Interstitial ordering on the simple cubic lattice, with V₁, V₂, V₃ and V₅

The infinite simple cubic lattice consists of the integer points (x, y, z), with metric R² = x² + y² + z². Each site has an occupation n = 0 or 1, and H = Σ V nᵢnⱼ, counting each pair once, with couplings labelled by symmetry class. The particles model guest atoms in the large cages of a perovskite framework, ignoring any lower symmetry of the host.

class | R² | example | pairs per site
1 | 1 | (0,0,0) to (1,0,0) | 3
2 | 2 | (0,0,0) to (1,1,0) | 6
3 | 3 | (0,0,0) to (1,1,1) | 4
5 | 5 | (0,0,0) to (2,1,0) | 12

Bound the least energy per site E₀ at each filling θ from 0 to 1/3, for (V₁, V₂, V₃, V₅) = (12, 2, 4, −1) and (20, 19, 22, 9).

With spatial averages θ = ⟨n⟩ and P = ⟨nᵢnⱼ⟩, the energy per site is E = 3V₁P₁ + 6V₂P₂ + 4V₃P₃ + 12V₅P₅. An inequality that holds in every state of a small cluster can be averaged over all the cluster's symmetry images. That makes it a linear constraint on these moments in any configuration, periodic or not. Below, a, b, c, … are the values on a cluster's sites, in order, and brackets give the classes of their pairs. Coexisting domains of two structures attain the chord between their points (θ, E). Kanamori's method proves a chord to be E₀ by writing E minus the chord as a sum of nonnegative terms.

For (12, 2, 4, −1), E = 36P₁ + 12P₂ + 16P₃ − 12P₅. A search of periodic cells suggests these structures, with moments (θ, P₁, P₂, P₃, P₅):
I: the empty lattice; (0, 0, 0, 0, 0); E = 0
II: particles only at (0,0,0), with periods (2,0,0), (1,2,0), (1,0,2) (8-site cell); (1/8, 0, 0, 0, 1/24); E = −1/2
III: particles only where 2x + 2y + z ≡ 0 mod 4 (4-site cell); (1/4, 0, 1/12, 0, 1/12); E = 0
IV: particles only where x + y − z ≡ 0 mod 3 (3-site cell); (1/3, 0, 1/6, 1/12, 1/6); E = 4/3

On the 5-site cluster a (−1,0,0), b (0,0,0), c (1,0,0), d (0,2,0), e (0,0,1) [ab, bc, be in class 1; ae, ce in 2; ac, bd in a further class 4, with R² = 4; ad, cd, de in 5], the integer N = a+b+c−d+e has ⟨N⟩ = 3θ and ⟨N²⟩ = 5θ + 6P₁ + 4P₂ − 6P₅, so N(N−1) ≥ 0 gives L₁ = θ + 3P₁ + 2P₂ − 3P₅ ≥ 0.
Chord I–II is exact, as E + 4θ = 4L₁ + 24P₁ + 4P₂ + 16P₃ ≥ 0.
On the cube a (0,0,0), b (1,0,0), c (0,1,0), d (1,1,0), e (0,0,1), f (1,0,1), g (0,1,1), k (1,1,1) [ab, ac, ae, bd, bf, cd, cg, dk, ef, eg, fk, gk in 1; ad, af, ag, bc, be, bk, ce, ck, df, dg, ek, fg in 2; ak, bg, cf, de in 3], N = a+b+c+d+e+f+g+k has ⟨N⟩ = 8θ and ⟨N²⟩ = 8θ + 24P₁ + 24P₂ + 8P₃, so (N−1)(N−2) ≥ 0 gives L₂ = 1 − 8θ + 12P₁ + 12P₂ + 4P₃ ≥ 0.
On a (0,0,−1), b (1,0,−1), c (0,−1,0), d (1,−1,0), e (−1,0,0), f (0,0,0), g (1,0,0), k (2,0,0), l (0,1,0), m (1,1,0), o (0,0,1), p (1,0,1), add these lines, whose means follow the arrows:
  3(e + k) → 6θ
  2(ab + af + bg + cd + cf + dg + ef + fl + fo + gk + gm + gp + lm + op) → 28P₁
  ac + al + bd + bm + co + dp + lo + mp − (ae + bk + ce + dk + el + eo + km + kp) → 0, in class 2
  2(ad + am + bc + bl + cp + do + lp + mo) → 16P₃
  −2(ak + be + ck + de + em + ep + kl + ko) → −16P₅
  ao + bp + cl + dm − 2(eg + fk) → 0, in class 4
Over 2¹² states the least sum is 0, so L₃ = 3θ + 14P₁ + 8P₃ − 8P₅ ≥ 0.
On a (0,0,0), b (1,0,0), c (2,0,0), d (0,1,0), e (1,1,0), f (2,1,0), g (0,0,1), k (1,0,1), l (2,0,1), m (0,1,1), o (1,1,1), p (2,1,1), add:
  −2(b + e + k + o) → −8θ
  2(ab + bc + be + bk + de + ef + eo + gk + kl + ko + mo + op) + ad + ag + cf + cl + dm + fp + gm + lp → 32P₁
  3(am + cp + dg + fl) + 2(bo + ek) → 16P₂
  2(ao + bm + bp + co + dk + eg + el + fk) → 16P₃
  −2(af + al + cd + cg + dp + fm + gp + lm) → −16P₅
Over 2¹² states the least sum is −2, so L₄ = 1 − 4θ + 16P₁ + 8P₂ + 8P₃ − 8P₅ ≥ 0.
Chord II–III is not proved: E − (4θ − 11/10) = (4/5)L₂ + (6/5)L₃ + (3/10)L₄ + (24/5)P₁ + (4/5)P₃ ≥ 0 falls 1/10 short, at moments (1/5, 0, 1/20, 0, 3/40) for which no structure was found.
On the sites of L₂, N = a+b+c+d+e+f+g+k has ⟨N⟩ = 8θ and ⟨N²⟩ = 8θ + 24P₁ + 24P₂ + 8P₃, so (N−2)(N−3) ≥ 0 gives L₅ = 3 − 16θ + 12P₁ + 12P₂ + 4P₃ ≥ 0.
On a (0,0,−1), b (0,−1,0), c (−1,0,0), d (0,0,0), e (1,0,0), f (−1,1,0), g (0,1,0), k (1,1,0), l (0,0,1), m (1,0,1), o (0,1,1), add:
  −2(d + g + l) → −6θ
  2(ad + bd + cd + de + dg + dl + fg + gk + go + lm + lo) + cf + ek → 24P₁
  2gl → 2P₂
  2(ak + fl + gm + kl) + af + bm + co + eo → 12P₃
  −(am + ao + bk + bo + ck + cm) − 2ef → −8P₅
Over 2¹¹ states the least sum is −2, so L₆ = 1 − 3θ + 12P₁ + P₂ + 6P₃ − 4P₅ ≥ 0.
On the sites of L₄, add:
  −8(b + e + k + o) → −32θ
  8(be + bk + eo + ko) + 4(ab + bc + de + ef + gk + kl + mo + op) + ad + ag + cf + cl + dm + fp + gm + lp → 72P₁
  8(bo + ek) + 4(am + cp + dg + fl) → 32P₂
  4(ao + bm + bp + co + dk + eg + el + fk) → 32P₃
  −4(af + al + cd + cg + dp + fm + gp + lm) → −32P₅
Over 2¹² states the least sum is −8, so L₇ = 1 − 4θ + 9P₁ + 4P₂ + 4P₃ − 4P₅ ≥ 0.
Chord III–IV is exact, as E − (16θ − 4) = (1/3)L₅ + (4/3)L₆ + (5/3)L₇ + P₁ ≥ 0.

A linear program at fixed θ also bounds E₀, starting from the range that the one-site moment leaves each term alone (Fréchet's inequalities). The table gives its bound at the θ of II, III and IV as larger clusters are admitted, and the worst gap there, relative to the 40/9 by which IV beats a random arrangement with the same θ, which has E = 52/9.

θ | 1/8 | 1/4 | 1/3 | gap
each term alone (Fréchet) | −3/2 | −3 | −4 | 120%
plus L on ≤ 5 sites | −1/2 | −1 | −4/3 | 60%
plus L on ≤ 8 sites | −1/2 | −2/3 | −5/9 | 43%
plus L on ≤ 11 sites | −1/2 | −6/29 | 30/29 | 6.7%
plus L on ≤ 12 sites | −1/2 | 0 | 4/3 | 0

For (20, 19, 22, 9), E = 60P₁ + 114P₂ + 88P₃ + 108P₅. The candidates are:
I: θ = 0, E = 0
V: particles only at (0,0,0), with periods (2,0,0), (0,2,0), (0,0,2) (8-site cell); (1/8, 0, 0, 0, 0); E = 0
VI: particles only at (0,0,0), with periods (1,0,1), (1,0,−1), (0,2,0) (4-site cell); (1/4, 0, 1/12, 0, 0); E = 19/2
VII: particles only at (0,0,0), (1,1,0), (1,0,1), with periods (2,0,0), (0,2,0), (0,0,2) (8-site cell); (3/8, 0, 1/4, 0, 0); E = 57/2

Chord I–V is exact, as E = 60P₁ + 114P₂ + 88P₃ + 108P₅ ≥ 0.
On a (1,0,−1), b (0,1,−1), c (1,1,−1), d (0,0,0), e (1,0,0), f (2,0,0), g (0,1,0), k (1,1,0), l (2,1,0), m (0,2,0), o (1,2,0), p (0,0,1), r (1,0,1), s (0,1,1), t (1,1,1), u (2,1,1), v (1,2,1), add:
  −(a + b + e + f + g + m + p + t + u + v) − 2(d + r + s) − 3(c + l + o) − 4k → −29θ
  3(ck + kl + ko) + ek + gk + kt → 12P₁
  3(cl + co + lo) + 2(dk + kr + ks) + ab + ad + ak + bd + bk + ce + cg + dr + ds + el + ep + fk + fr + fu + go + gp + km + ku + kv + lt + ms + mv + ot + pt + rs + ru + sv → 42P₂
  2(cd + lr + os) + al + bo + cf + cm + dt + es + gr + kp + lv + ou → 16P₃
  2(cr + cs + dl + do + ls + or) + ao + ap + at + bl + bp + bt + cu + cv + em + ev + fg + fo + fp + gu + lm + mp + pu + pv → 30P₅
Over 2¹⁷ states the least sum is −4, so L₈ = 4 − 29θ + 12P₁ + 42P₂ + 16P₃ + 30P₅ ≥ 0.
On a (0,0,0), b (1,0,0), c (2,0,0), d (0,1,0), e (1,1,0), f (2,1,0), g (0,2,0), k (1,2,0), l (2,2,0), m (0,0,1), o (1,0,1), p (2,0,1), r (0,1,1), s (1,1,1), t (2,1,1), u (0,2,1), v (1,2,1), w (2,2,1), add:
  −(a + c + g + l + m + p + u + w) − 2(b + d + f + k + o + r + t + v) − 4(e + s) → −32θ
  4es + 2(be + de + ef + ek + os + rs + st + sv) → 20P₁
  2(bd + bf + bs + dk + ds + eo + er + et + ev + fk + fs + ks + or + ot + rv + tv) + ae + ao + ar + bm + bp + ce + co + ct + dm + du + eg + el + fp + fw + gr + gv + ku + kw + lt + lv + ms + ps + su + sw → 56P₂
  2(br + bt + do + dv + fo + fv + kr + kt) + as + cs + em + ep + eu + ew + gs + ls → 24P₃
  2(bv + dt + fr + ko) + af + ak + ap + au + bg + bl + cd + ck + cm + cw + dl + fg + gm + gw + lp + lu + mt + mv + ou + ow + pr + pv + rw + tu → 32P₅
Over 2¹⁸ states the least sum is −4, so L₉ = 1 − 8θ + 5P₁ + 14P₂ + 6P₃ + 8P₅ ≥ 0.
On the sites of L₉, add:
  −2(a + c + g + l + m + p + u + w) − 4(b + d + f + k + o + r + t + v) − 8(e + s) → −64θ
  8es + 4(be + de + ef + ek + os + rs + st + sv) + ab + ad + bc + cf + dg + fl + gk + kl + mo + mr + op + pt + ru + tw + uv + vw → 56P₁
  4(bs + ds + eo + er + et + ev + fs + ks) + 2(ae + ao + ar + bd + bf + bm + bp + ce + co + ct + dk + dm + du + eg + el + fk + fp + fw + gr + gv + ku + kw + lt + lv + ms + or + ot + ps + rv + su + sw + tv) → 96P₂
  2(as + br + bt + cs + do + dv + em + ep + eu + ew + fo + fv + gs + kr + kt + ls) → 32P₃
  4(bv + dt + fr + ko) + 2(af + ak + bg + bl + cd + ck + dl + fg + mt + mv + ou + ow + pr + pv + rw + tu) + ap + au + cm + cw + gm + gw + lp + lu → 56P₅
Over 2¹⁸ states the least sum is −8, so L₁₀ = 1 − 8θ + 7P₁ + 12P₂ + 4P₃ + 7P₅ ≥ 0.
Chord V–VI is not proved: E − (76θ − 1150/119) = (52/119)L₈ + (39/119)L₉ + (129/17)L₁₀ + (5794/119)P₃ + (4659/119)P₅ ≥ 0 falls 39/238 short, at moments (22/119, 3/119, 3/119, 0, 0) for which no structure was found.
On the sites of L₉, add:
  −4(a + c + g + l + m + p + u + w) − 8(b + d + f + k + o + r + t + v) − 16(e + s) → −128θ
  8es + 4(be + de + ef + ek + os + rs + st + sv) − 2(am + cp + gu + lw) → 32P₁
  4(bs + ds + eo + er + et + ev + fs + ks) + 2(ae + ao + ar + bd + bf + bm + bp + ce + co + ct + dk + dm + du + eg + el + fk + fp + fw + gr + gv + ku + kw + lt + lv + ms + or + ot + ps + rv + su + sw + tv) → 96P₂
  4(as + cs + em + ep + eu + ew + gs + ls) + 3(br + bt + do + dv + fo + fv + kr + kt) → 56P₃
  4(af + ak + bg + bl + bv + cd + ck + dl + dt + fg + fr + ko + mt + mv + ou + ow + pr + pv + rw + tu) + 2(ap + au + cm + cw + gm + gw + lp + lu) → 96P₅
Over 2¹⁸ states the least sum is −24, so L₁₁ = 3 − 16θ + 4P₁ + 12P₂ + 7P₃ + 12P₅ ≥ 0.
Chord VI–VII is exact, as E − (152θ − 57/2) = (11/4)L₅ + (27/4)L₁₁ + (119/4)P₃ + 27P₅ ≥ 0.
At θ = 1/4 the linear program's bound, with Fréchet's inequalities always kept, drops from 19/2 to 937/100 without L₁₁. No other single L matters there.

The searches whose results were kept took 5 s.